Four spin-½ fermions in a quartic double well, in one dimension

Four spin-½ fermions (ħ = m = 1) move in the continuum on the whole line, in the potential v(x) = 0.1x⁴ − 0.2x² + 0.05x. They have the Rydberg-dressed repulsion w(r) = 1/[1 + (r/2)⁶]. E is the lowest singlet, and E′ the lowest triplet.

Bounds, including those on v and orbital energies, are rounded outwards (lower ones down, upper ones up). Gaps come from the printed numbers.

Cutting the line at ±5 with Neumann conditions can only lower E, and v ≥ 57.250 outside. With one, two, three or four particles out there, their repulsion dropped and the rest bounded as below, the energy is at least 3.087 + 57.250 = 60.337, 1.134 + 2 × 57.250 = 115.634, 0.166 + 3 × 57.250 = 171.916 or 4 × 57.250 = 229.000. So a lower bound for |x| < 5 holds on the whole line, up to 60.337.

Inside the cuts, orbitals 1 to 4 have energies of at least 0.166, 0.777, 1.735, 2.852. Dropping w gives E ≥ 2 × 0.166 + 2 × 0.777 = 1.886.

A preliminary trial state gives E ≤ 5.57. Bazley's inequality w ≥ P[P(w + c)⁻¹P]⁻¹P − c holds for any projection P and shift c > 0. If P keeps the orbital products with energy under the cutoff 5.57 + 6c, all others stay at or above 5.57, and a finite matrix gives the bound. Projected singly, the pairs in the orbitals (1,1,2,2), even or odd under exchange, would trade means for harmonic means:
pair | number | ⟨w⟩ | 1/⟨1/(w + 0.2)⟩ − 0.2
(1,1) even | 1 | 0.863 | 0.742
(1,2) odd | 3 | 0.747 − 0.178 ≈ 0.569 | 0.386
(1,2) even | 1 | 0.747 + 0.178 ≈ 0.925 | 0.865
(2,2) even | 1 | 0.648 | 0.393
First order is about 1.886 + 0.863 + 3 × 0.569 + 0.925 + 0.648 ≈ 6.029. The cutoff 6.77 keeps 19 singlets and gives 5.533. The best trial state's main configurations in the first eight orbitals have these uncertified weights.
orbitals | energy | in that matrix's lowest state | in the best trial state
(1,1,2,2) | 2 × 0.166 + 2 × 0.777 = 1.886 | 0.7527 | 0.7572
(1,2,2,3) | 0.166 + 2 × 0.777 + 1.735 = 3.455 | 0.1876 | 0.1819
(1,1,2,4) | 2 × 0.166 + 0.777 + 2.852 = 3.961 | 0.0457 | 0.0445
(2,2,3,3) | 2 × 0.777 + 2 × 1.735 = 5.024 | 0.0075 | 0.0084
(1,2,3,4) | 0.166 + 0.777 + 1.735 + 2.852 = 5.530 | 0.0028 | 0.0036
(1,1,2,3) | 2 × 0.166 + 0.777 + 1.735 = 2.844 | 0.0019 | 0.0019
(1,1,3,3) | 2 × 0.166 + 2 × 1.735 = 3.802 | 0.0009 | 0.0009
all others | – | 0.0009 | 0.0016

Rayleigh–Ritz with walls at ±5 gives upper bounds, and gaps are relative to w's effect, 3.68.
c | cutoff | Neumann states | lower | upper | gap | time
0.2 | 6.77 | 19 | 5.533 | 5.569 | 0.98% | 80 ms
0.7 | 9.77 | 56 | 5.5594 | 5.5668 | 0.20% | 0.12 s
1.5 | 14.57 | 174 | 5.56541 | 5.56593 | 0.014% | 0.22 s
3 | 23.57 | 674 | 5.565808 | 5.565865 | 0.0015% | 0.81 s
So 5.565808 ≤ E ≤ 5.565865. The trial state has ⟨Σw⟩ ≈ 3.25 and largest natural occupations 1.997, 1.995, 0.005, 0.003.

The same method encloses the other states.
state | bound without w (inside the cuts) | main orbitals and weight | lower | upper | minus E
lowest triplet | 2.844 | (1,1,2,3), 87% | 6.633164 | 6.633261 | [1.067299, 1.067453]
lowest quintet | 5.530 | (1,2,3,4), 94% | 8.788493 | 8.788507 | [3.222628, 3.222699]
The ratio of the quintet's excitation energy to the triplet's lies in [3.01898, 3.01950].

Other repulsions give:
w | E | E′ − E
0.1/[1 + (r/2)⁶] | [2.29706, 2.29708] | [0.95100, 0.95104]
0.25/[1 + (r/2)⁶] | [2.89391, 2.89394] | [0.94848, 0.94853]
0.5/[1 + (r/2)⁶] | [3.84063, 3.84067] | [0.96512, 0.96529]
1.5/[1 + (r/2)⁶] | [7.11127, 7.11166] | [1.22197, 1.22286]